Three neutrons in the 0k17/2 shell with a Gaussian force: bounds on the lowest I = 17/2 level

Three neutrons occupy one j = 17/2 orbit, a finite basis of 18 states. In MeV,
H = −2 n₀ − 1.75 n₂ − 1.35 n₄ − 1.01 n₆ − 0.79 n₈ − 0.67 n₁₀ − 0.62 n₁₂ − 0.66 n₁₄ − 0.9 n₁₆,
where n_J counts the pairs of angular momentum J = 0, 2, …, 16. The pair energies come, scaled and rounded, from an attraction ∝ exp(−r²/μ²) that is the same in all partial waves, with μ = 1.5 in units of the oscillator length. Bound E, the lowest of the three levels with total spin I = 17/2.

Bounds are rounded outwards (lower ones down, upper ones up), and the certificate's collected terms down. Gaps and percentages come from the printed numbers.

⟨H⟩ depends only on the mean n_J ≥ 0, so minimizing it under any conditions that every state obeys bounds E from below. There are 3·2/2 = 3 pairs, so E ≥ 3·(−2) = −6. Written as a sum over pairs, I² fixes X = 6 n₂ + 20 n₄ + 42 n₆ + 72 n₈ + 110 n₁₀ + 156 n₁₂ + 210 n₁₄ + 272 n₁₆ at I(I + 1) + 3·1·j(j + 1) = 323/4 + 969/4 = 323. These sum rules give −4.70, at n₀ = 29/16 and n₁₆ = 19/16.

The square of the rank-k multipole operator (k = 2, …, 17) can't be negative. Recoupled into pairs, it is G_k = 3 + 2 Σ R_k(J) n_J ≥ 0, with R_k(J) = −18{17/2 17/2 J; 17/2 17/2 k} (a 6j symbol). With v particles unpaired (the seniority), the quasi-spin Casimir gives n₀ = (3 − v)(17 − v)/36. The levels divide into 1 with v = 1 and 2 with v = 3, so n₀ ≤ 8/9.

Of these 17 inequalities the minimum violates nine. Each step imposes the violated one that raises the bound most. Only the closest runners-up are named, and bounds come from the unrounded minima.
1. G₃ = 3 − (9044 n₀ + 7091 n₂ + 3241 n₄ − 994 n₆ − 3766 n₈ − 3595 n₁₀ − 329 n₁₂ + 3640 n₁₄ + 1904 n₁₆)/4522 is −9/8 there. Imposing G₃ ≥ 0 gives E ≥ −4.27, at n₀ ≈ 1.470, n₈ ≈ 0.4659 and n₁₆ ≈ 1.064. In its place, G₅ (which was −1.7) would give −4.31, G₁₇ (which was −0.63) would give −4.43 and n₀ ≤ 8/9 would give −4.49.
2. G₅ ≈ 3 − 2 n₀ − 0.983 n₂ + 0.4206 n₄ + 0.8345 n₆ + 0.0042 n₈ − 0.7209 n₁₀ − 0.0181 n₁₂ + 0.707 n₁₄ − 0.9303 n₁₆ is −0.928 there. Imposing G₅ ≥ 0 gives E ≥ −4.21, at n₀ ≈ 1.21, n₄ ≈ 0.274, n₆ ≈ 0.407 and n₁₆ ≈ 1.10. In its place, n₀ ≤ 8/9 would give −4.22, G₇ (which was −0.69) would give −4.24 and G₁₅ (which was −0.24) would give −4.26.
3. Imposing n₀ ≤ 8/9 gives E ≥ −4.20, at n₀ = 8/9, n₂ ≈ 0.558, n₆ ≈ 0.422, n₈ ≈ 0.0292 and n₁₆ ≈ 1.10.
Now all 17 hold. For a certificate, subtract the conditions with rounded multipliers, collect terms, and give all 3 pairs the lowest coefficient:
H ≥ H − 0.334 G₃ − 0.0444 G₅ − 0.0503 (8/9 − n₀) − 0.00175 (X − 323)
≥ −0.615 − 1.193 n₀ − 1.194 n₂ − 1.165 n₄ − 1.194 n₆ − 1.195 n₈ − 1.097 n₁₀ − 0.917 n₁₂ − 0.791 n₁₄ − 1.195 n₁₆
≥ −0.615 − 3·1.195 ≥ −4.20.
Leaving out one group at a time, the linear program falls to −4.49 without the odd-rank G_k and to −4.21 without seniority, and can spare the even-rank G_k.

Trial states in this sector bound E from above. The one of seniority 1, with n_J ≈ 0.89, 0.07, 0.13, 0.18, 0.24, 0.29, 0.35, 0.40, 0.46, gives E ≤ −3.52. One of greatest G₂, with n_J ≈ 0.44, 0.08, 0.70, 0.66, 0.11, 0.01, 0.0002, 0.002, 1.00, gives E ≤ −3.62. The best I = 17/2 vector in 24 determinants (8 ms), with n_J ≈ 0.67, 0.01, 0.53, 0.49, 0.20, 0.07, 0.04, 0.08, 0.90, gives E ≤ −3.67. The best vector's excess of 0.53 MeV over −4.20 comes from the certificate's terms (multiplier times value in the unrounded state), led by 0.334·1.15 for G₃ (72%), 0.0444·1.45 for G₅ (12%), 0.404·0.0835 for n₁₄ (6%), 0.03·0.532 for n₄ (3%) and 0.0503·0.217 for (8/9 − n₀) (2%).

For O of the form a†a†a† (T1) or a†a†a (T2), the three-body terms of O†O + OO† ≥ 0 cancel, which leaves 46 matrix conditions on the n_J, of size ≤ 9. Step 3 violates eleven, above all T2 at rank 11/2. That one implies −54 n₀ − 19 n₂ + 99 n₄ + 119 n₆ + 45 n₈ + 20 n₁₀ + 51 n₁₂ + 119 n₁₄ − 19 n₁₆ ≥ 0, where step 3 has −28, and this cut alone gives −4.17. With all 46, a minimum (uncertified) has n_J ≈ 0.89, 0.26, 0.39, 0.37, 0.00, 0.00, 0.00, 0.00, 1.10.
conditions | E ≥ | gap | time
sum rules | −4.70 | 89% | <1 ms
linear program | −4.20 | 46% | 2 ms
+ T1 | −4.20 | 46% | 30 ms
+ T2 | −4.12 | 39% | 90 ms
Gaps to the upper bound are shares of the 1.16 MeV of binding below −2.51, the mean energy of all states. So −4.12 ≤ E ≤ −3.67 MeV, with the lower bound from the T2 row, whose own certificate isn't printed.

Nearby spins have these numbers of levels, two lower bounds and upper bound.
I | levels | linear program | + T1, T2 | E ≤
9/2 | 2 | −4.24 | −4.08 | −2.67
11/2 | 2 | −4.22 | −4.07 | −2.97
13/2 | 2 | −4.20 | −4.05 | −3.11
15/2 | 3 | −4.17 | −4.02 | −3.86
17/2 | 3 | −4.20 | −4.12 | −3.67
19/2 | 2 | −4.11 | −3.96 | −3.40
21/2 | 3 | −4.08 | −3.91 | −3.23
23/2 | 2 | −4.04 | −3.85 | −2.91
The ground state lies at or below −3.86. Run on all 21 possible spins, listed or not, the linear program leaves I ≤ 27/2 for it, the least bound among the rest being −3.82 at I = 29/2. Adding T1 and T2 leaves I ≤ 21/2, the least bound among the rest being −3.85 at I = 23/2.